Temple's bound for He₂H⁴⁺ as a bent triatomic

Nuclei 1–3, of charges 2, 1, 2, are fixed in the xy plane with R₁₂ = 2, R₂₃ = 2 and an angle of 45° at 2, which the x axis bisects. An electron in ℝ³, at distances r₁, r₂, r₃ from them, has H = −½Δ − 2/r₁ − 1/r₂ − 2/r₃ in atomic units. We enclose its ground energy E from a trial function's mean ⟨H⟩ and variance σ².

Bounds are rounded outwards (lower ones down, upper ones up), and gaps come from the printed numbers. Each basis's ⟨H⟩ and Eckart's numerator are rounded up, and ρ and Eckart's denominator down.

The point group C₂v makes the sites within {1,3} equivalent. The distances, which the sums use unrounded, are
site | to 1 | to 2 | to 3 | others' charge/distance, summed | ⟨H⟩ in its 1s orbital
1 | 0 | 2 | 1.53 | 1.81 | −3.79
2 | 2 | 0 | 2 | 2.00 | −2.39

The ground state has no node, so the group leaves it unchanged, and all trial functions below are invariant too. If ρ is at most the next level of that symmetry, then ⟨(H−E)(H−ρ)⟩ ≥ 0, so E ≥ ⟨H⟩ − σ²/(ρ − ⟨H⟩) once ⟨H⟩ < ρ. Birman–Schwinger with N Sturmian shells on each of the 3 sites and a bounded tail certifies these floors under the first three such levels:
N | lowest | second | third | time
2 | −4.78 | −2.84 | −2.23 | 20 ms
4 | −4.25 | −2.43 | −1.75 | 10 ms
6 | −4.18 | −2.40 | −1.70 | 20 ms
8 | −4.16 | −2.39 | −1.69 | 60 ms
12 | −4.15 | −2.39 | −1.69 | 0.4 s
17 | −4.138 | −2.384 | −1.681 | 4.3 s
So take ρ = −2.39.

As a first trial function u, add up
2e^(−0.4rᵢ²) + 10e^(−2rᵢ²) + 7e^(−12rᵢ²) for i = 1,3.
With T = −½Δ and V = T − H, normalized u has ⟨T⟩ = 1.77, ⟨V⟩ = 5.80, ‖Tu‖² = 12.77, 2⟨Tu,Vu⟩ = 40.19 and ⟨V²⟩ = 47.48. So ⟨H⟩ is in [−4.03, −4.02] and σ² = ‖Hu‖² − ⟨H⟩² ≈ 12.77 − 40.19 + 47.48 − 16.23, from unrounded integrals, is at most 3.83, which gives E ≥ −4.03 − 3.83/1.63 ≥ −6.38.

Now give each site Gaussians with exponents 0.1×2.5ʲ, j = 0–31 for s, 1–10 for p, 1–6 for d and 2–4 for f, and keep their combinations of that symmetry; the interval integrals take 1.6 s. Temple uses the Ritz vector, and Lehmann's bound is Temple's maximized over the basis, which grows in j or in angular momentum, whichever gives the smaller σ². The split is the percentage of σ² within 0.06 of a site, from 0.06 to 0.6, and beyond 0.6 (uncertified).
basis | size | ⟨H⟩ | σ² ≤ | split | Temple | Lehmann | its gap/(−E)
s, j≤3 | 8 | −3.908 | 4.40 | 38/52/10 | −6.81 | −5.70 | 43%
s, j≤6 | 14 | −4.074 | 3.04 | 82/13/5 | −5.88 | −5.17 | 27%
s, j≤10 | 22 | −4.079 | 0.762 | 74/8/18 | −4.54 | −4.47 | 9.5%
s, j≤15 | 32 | −4.079 | 0.258 | 23/24/53 | −4.24 | −4.23 | 3.7%
sp, j≤15 | 62 | −4.1329 | 0.0758 | 74/8/18 | −4.177 | −4.173 | 0.97%
sp, j≤20 | 72 | −4.1329 | 0.0266 | 27/22/51 | −4.149 | −4.146 | 0.32%
spd, j≤20 | 102 | −4.13478 | 0.00721 | 82/6/12 | −4.1390 | −4.1386 | 0.092%
spd, j≤25 | 112 | −4.134781 | 0.00199 | 35/21/44 | −4.13593 | −4.13571 | 0.022%
spdf, j≤25 | 130 | −4.134839 | 0.000838 | 72/11/17 | −4.13532 | −4.13527 | 0.010%
spdf, j≤31 | 142 | −4.134839 | 0.000302 | 22/31/47 | −4.13502 | −4.13496 | 0.0029%
In the last row Temple's bound is 0.000302/1.74 ≈ 0.00017 under ⟨H⟩, and beats the Sturmian floor −4.138.

Raising the top exponent from 24 to 954 divides σ² by 4.0 and lifts Temple's bound by 1.3, while the unrounded ⟨H⟩ moves by 0.005. A missing cusp costs variance in proportion to (charge × ψ)² at the site. The best ψ has |ψ| = 1.1 at {1,3} and |ψ| = 0.079 at {2}, which, counting every site, predicts shares of 100% and <1%; within 0.06 of the sites, the row s, j≤6 has 100% and <1%. In the row s, j≤3, Lehmann's vector cuts Temple's error, measured from −4.134839, 1.7-fold although only 68% of it is the wanted state; 13% is the last row's second Ritz state, at −2.38.

Leaving out some of the 142 functions moves the two unrounded bounds as follows:
left out | ⟨H⟩ rises by | Lehmann falls by
j>10 | 2.2×10⁻⁵ | 0.15
exponents up to 0.25 | 0.00013 | 0.00016
p | 0.031 | 0.038
d | 0.0016 | 0.0066
f | 5.8×10⁻⁵ | 0.00044
those on {1,3} | 0.59 | 0.72
those on {2} | 0.00075 | 0.00062

With ρ = −2.84 from N = 2, Temple's last gap would be 0.00023 in place of 0.00017. Ignoring symmetry, ρ couldn't exceed the first excited level, about −3.296 (uncertified), which would widen the gap at least 2.0-fold. Lehmann's method with two levels under ρ = −1.69 gives E ≥ −4.13493. Its floor for the second level of this symmetry, with the second Ritz value, puts that level in [−2.38290, −2.38265], which is [1.75193, 1.75228] above E. By Eckart's inequality, at most (⟨H⟩ − E)/(ρ − E) ≤ 9.1×10⁻⁵/1.74 ≤ 5.3×10⁻⁵ of the last Ritz vector's squared norm lies outside the true state. Altogether −4.13493 ≤ E ≤ −4.134839.